A one-dimensional cluster ABC with contact forces

The real line holds one particle A of mass 1, one particle B of mass 5 and one particle C of mass 3. H = Σpᵢ²/2mᵢ + Σgᵢⱼδ(xᵢ − xⱼ) over three pairs (ħ = 1), where g(AB) = −3, g(AC) = 0 and g(BC) = −2. Is ABC stable, and where is the bottom E of its spectrum?

Decimal bounds, including those on the margin of stability, are rounded outwards (lower ones down, upper ones up). Percentages come from the printed bounds.

A pair of reduced mass μ has the cusp exp(−κ|x|), with κ = −μg: κ(AB) = 3 × 5/6 = 5/2, κ(AC) = 0 × 3/4 = 0 and κ(BC) = 2 × 15/8 = 15/4. So AB is bound at −½ × 5/2 × 3 = −15/4 and BC is bound at −½ × 15/4 × 2 = −15/4.

Hall–Post: the internal kinetic energy is the sum of the pairs' relative ones with weights (mᵢ + mⱼ)/9, and each weight divides that pair's energy. That gives E ≥ −(15/4)/(2/3) − (15/4)/(8/9) = −315/32 ≥ −9.8438.

Barta: E is at least the least Hψ/ψ of any positive ψ. The product ψ of the three cusps cancels every δ, and decays in each gap at the rate a = Σκ of the pairs spanning it. With vᵢ = −∂ᵢ ln ψ/mᵢ, the three orderings up to reflection have
ordering | a | v | Hψ/ψ = −Σ½mv² | probability
ABC | 5/2, 15/4 | −5/2, −1/4, 5/4 | −25/8 − 5/32 − 75/32 = −45/8 | 1/2
ACB | 5/2, 25/4 | −5/2, −5/4, 5/4 | −25/8 − 75/32 − 125/32 = −75/8 | 3/10
BAC | 25/4, 15/4 | −5/4, 5/2, 5/4 | −125/32 − 25/8 − 75/32 = −75/8 | 1/5
The least value, in ACB and BAC, proves E ≥ −75/8 = −9.3750. The probabilities go as 1/Πa, and averaging gives E ≤ −15/2 = −7.5000.

The v need not be a gradient. Squaring ∂ᵢ + mᵢvᵢ proves E ≥ −max Σ½mv² whenever the separation speeds of two neighbours, before and after their exchange, add up to at least −2g: 6 for AB, 0 for AC and 4 for BC. The optimum rounds to this, with v reversed and negated in mirror images.
ordering | v | Σ½mv²
ABC | −2.91, −0.29, 1.46 | 7.6417
ACB | −2.25, −1.12, 1.13 | 7.6051
BAC | −1.13, 2.25, 1.12 | 7.6051
In ABC, for instance, AB has 2.62 + 3.38 = 6 with BAC and BC has 1.75 + 2.25 = 4 with ACB. Hence E ≥ −7.6417.

For an upper bound, let the rate in a gap depend freely on the two groups that it separates: a = 2.6 for A–BC, 6 for B–AC and 3.9 for C–AB.
ordering | probability | v | Σ½mv² | contacts Σga
ABC | 0.4800 | −2.6, −0.26, 1.3 | 6.084 | −7.8 − 7.8 = −15.6
ACB | 0.3120 | −2.6, −17/15, 1.2 | 8.907 | −12
BAC | 0.2080 | −1.2, 2.1, 1.3 | 8.340 | −18
The unrounded entries give E ≤ −7.5420, and sums of 3, 8 and 24 such functions give −7.5555, −7.5702 and −7.5729 (0.55 s).

Against E ≤ −7.5729, relative gaps are 30% for Hall–Post, 24% for Barta and 0.64% for the unrounded v, whose bound is −7.6210 (6 ms). Uncertified, the optimum's multipliers (and the trial state) give probability 0.437 (0.462) to ABC, 0.338 (0.326) to ACB and 0.225 (0.212) to BAC, while ⟨δ⟩ is 2.54 (2.52) for AB, 1.52 (1.61) for AC and 3.81 (3.79) for BC.

Thresholds are −15/4 for A + BC, −15/4 for C + AB and 0 for B + AC. So ABC is stable, by at least 3.8229 and at most 3.8710, against A + BC.